A band-filling lower bound for the Hubbard model on the triangular lattice at n = 1

Spin-½ electrons move on an infinite two-dimensional lattice. The bond vectors, in the lattice basis, are (1,0), (0,1), (1,1). Each site has six bonds.

  H = −Σ_bonds t T_ij + Σ_sites U d_i,

with T_ij = Σ_σ (c†_iσ c_jσ + h.c.), n_i = n_i↑ + n_i↓ and d_i = n_i↑ n_i↓. Here t = 1 and U = 3. There is n = 1 electron per site, and e is the ground-state energy per site. How well does Pauli's principle for the Hubbard operators bound e?

Bounds are rounded outwards (lower ones down, upper ones up). Gaps and percentages come from the printed numbers.

All sites are equivalent, so a ground state averaged over lattice symmetries and spin rotations has ⟨n_iσ⟩ = 1/2. Split c_σ into ξ_σ = c_σ(1 − n_−σ) and η_σ = c_σ n_−σ. Their mean anticommutators are 1/2 and 1/2, with no cross term. On a site Σ_σ η†η = 2d and ξ†η = 0, so for any μ and λ, H − μN is a quadratic form in (ξ, η). Each level ε of the hopping matrix gives it the block [[ε − μ, ε − λ], [ε − λ, ε − μ + 1.5]]. Since 0 ≤ A†A ≤ {A, A†} for any sum A of these operators, the matching block of occupations lies between 0 and diag(1/2, 1/2). Its least energy f is the sum of the negative eigenvalues of that diagonal matrix times the form's block. They solve E² − τE + D = 0, with τ the product's trace and D its determinant. With both spins,
  e ≥ μ + 2 avg f(ε),
where avg is the mean over the levels.

The band is ε = −2 cos k₁ − 2 cos k₂ − 2 cos(k₁ + k₂). Let w sum the products of t over the walks of j steps from the origin to each site. By j:
    1: 1 on (−1,−1), (−1,0), (0,−1), (0,1), (1,0), (1,1). Σw² = 6.
    2: 6 on (0,0); 2 on (−2,−1), (−1,−2), (−1,−1), (−1,0), (−1,1), (0,−1), (0,1), (1,−1), (1,0), (1,1), (1,2), (2,1); 1 on (−2,−2), (−2,0), (0,−2), (0,2), (2,0), (2,2). Σw² = 90.
    3: 15 on 6 sites; 12 on (0,0); 6 on 12 sites; 3 on 12 sites; 1 on 6 sites. Σw² = 2040.
    4: 90 on (0,0); 60 on 6 sites; 48 on 6 sites; 34 on 6 sites; 16 on 12 sites; 12 on 6 sites; 6 on 6 sites; 4 on 12 sites; 1 on 6 sites. Σw² = 54810.
    5: 360 on (0,0); 340 on 6 sites; 220 on 6 sites; 200 on 6 sites; 120 on 12 sites; 75 on 6 sites; 40 on 6 sites; 35 on 12 sites; 20 on 6 sites; 10 on 12 sites; 5 on 12 sites; 1 on 6 sites. Σw² = 1588356.
    6: 2040 on (0,0); 1680 on 6 sites; 1320 on 6 sites; 1095 on 6 sites; 690 on 12 sites; 530 on 6 sites; 330 on 6 sites; 270 on 12 sites; 156 on 6 sites; 90 on 12 sites; 66 on 12 sites; 30 on 6 sites; 20 on 6 sites; 15 on 12 sites; 6 on 12 sites; 1 on 6 sites. Σw² = 47977776.
The moment M_j = avg ε^j is (−1)^j w at the start, and M_2j = Σw². These and longer walks give M_1 = 0, M_2 = 6, M_3 = −12, M_4 = 90, M_5 = −360, M_6 = 2040, M_7 = −10080 and M_8 = 54810.

A site's |t| add up to 6, so x = ε/6 lies in [−1, 1], and any polynomial p(x) ≤ f there gives a bound. It suffices that p ≤ 0, p ≤ τ and p² − τp + D ≥ 0, which exact root isolation confirms. The mean of x^j is M_j/6^j.
  μ = 0.8, λ = 0: τ = ε − 0.05, D = −0.025ε − 0.14, p = −3.511x² + 3x − 0.721, and 0.8 + 2(−0.721 − 3.511 × 1/6) gives e ≥ −1.8124.
  μ = 1.7, λ = 1: τ = ε − 0.95, D = 0.025ε − 0.165, p = −2.103x⁴ − 4.602x³ − 3.472x² + 4.901x − 1.153, and 1.7 + 2(−1.153 − 3.472 × 1/6 − 4.602 × (−1/18) − 2.103 × 5/72) gives e ≥ −1.5441.
  μ = 1.6, λ = 0.9: τ = ε − 0.85, D = 0.025ε − 0.1625, p = 2.217x⁶ + 4.026x⁵ − 0.579x⁴ − 5.387x³ − 4.029x² + 4.807x − 1.059, and 1.6 + 2(−1.059 − 4.029 × 1/6 − 5.387 × (−1/18) − 0.579 × 5/72 + 4.026 × (−5/108) + 2.217 × 85/1944) gives e ≥ −1.5218.
For the last, with each entry rounded from its exact value:
ε | τ | D | roots | f | p
−6 | −6.850 | −0.313 | −6.895, 0.045 | −6.895 | −6.896
−4.5 | −5.350 | −0.275 | −5.401, 0.051 | −5.401 | −5.402
−3 | −3.850 | −0.238 | −3.911, 0.061 | −3.911 | −3.924
−1.5 | −2.350 | −0.200 | −2.432, 0.082 | −2.432 | −2.434
0 | −0.850 | −0.163 | −1.011, 0.161 | −1.011 | −1.059
1.5 | 0.650 | −0.125 | −0.155, 0.805 | −0.155 | −0.191
3 | 2.150 | −0.088 | −0.040, 2.190 | −0.040 | −0.212
4.5 | 3.650 | −0.050 | −0.014, 3.664 | −0.014 | −0.826
6 | 5.150 | −0.013 | −0.002, 5.152 | −0.002 | −0.004

Upper bounds come from trial states. Uncorrelated sites, filled at random so as to minimize just the on-site terms, have energy 0. A Hartree–Fock state with no appreciable local spins and about equal densities on all sites gives e ≤ −1.2264. Separate strips holding 5/6 of the bonds, in matrix-product states of bond dimension 50, give e ≤ −0.9921. A gap is the distance from a lower bound to −1.2264, relative to the energy 1.2264 gained over the uncorrelated sites.

Higher degrees use longer walks:
highest degree allowed | μ | λ | lower bound | gap | seconds
2 | 0.8 | 0 | −1.8124 | 48% | 0.1
4 | 1.7 | 1 | −1.5441 | 26% | 0.2
6 | 1.6 | 0.9 | −1.5218 | 24% | 0.1
8 | 1.38 | 0.65 | −1.4704 | 20% | 0.2
12 | 1.4 | 0.69 | −1.4591 | 19% | 0.4
16 | 1.37 | 0.68 | −1.4516 | 18% | 0.4
24 | 1.43 | 0.68 | −1.4498 | 18% | 0.9

Bounding the two parts of H separately gives −1.9912 for the free band (at degree 24) and 0 for the on-site term, a gap of 62%. The table's last row closes 71% of that. With λ = μ, so that no multiple of ξ†η = 0 is added to H − μ Σ c†c, degree 24 gives −1.6890 in place of −1.4498.

Anderson's bound instead spreads one cell of H − μN over equivalent terms of an operator h on the sites 00 01 10 11 12 21, numbered from 1, and takes its lowest level over all particle numbers. Sites are named by position, so 10 is the site at (1,0). The best weights, at μ = 3.09, round to
  h = −0.63(T_12 + T_13)/2 − 0.6 T_14 − 0.85(T_24 + T_34)/2 − 0.35(T_25 + T_36)/2 − 0.57(T_45 + T_46)/2 + 0.58 d_1 + 0.88(d_2 + d_3)/2 + 1.2 d_4 + 0.34(d_5 + d_6)/2 − 0.53 n_1 − 0.99(n_2 + n_3)/2 − 1.18 n_4 − 0.39(n_5 + n_6)/2.
With 0, 1, 2, … electrons the lowest levels are about 0.00, −2.01, −3.71, −4.25, −4.67, −4.92, −5.092, −5.092, −5.04, −4.78, −4.43, −3.95, −3.18. The proved minimum gives e ≥ −5.0918 + 3.09 = −2.0018.
Below, U varies, and new upper bounds are from mean-field states.
U | separate parts | degree 24 | cluster | upper bound
0.75 | −1.9912 | −1.8195 | −2.5003 | −1.7889
1.5 | −1.9912 | −1.6760 | −2.3258 | −1.6014
3 | −1.9912 | −1.4498 | −2.0018 | −1.2264
6 | −1.9912 | −1.1370 | −1.4494 | −0.6521
12 | −1.9912 | −0.7771 | −0.7451 | −0.3588
The cluster beats the degree-24 bound at U = 12.

Result: −1.4498 ≤ e ≤ −1.2264, a gap of 18%. The lower bound comes from band filling at degree 24, by a separate certificate that is not shown.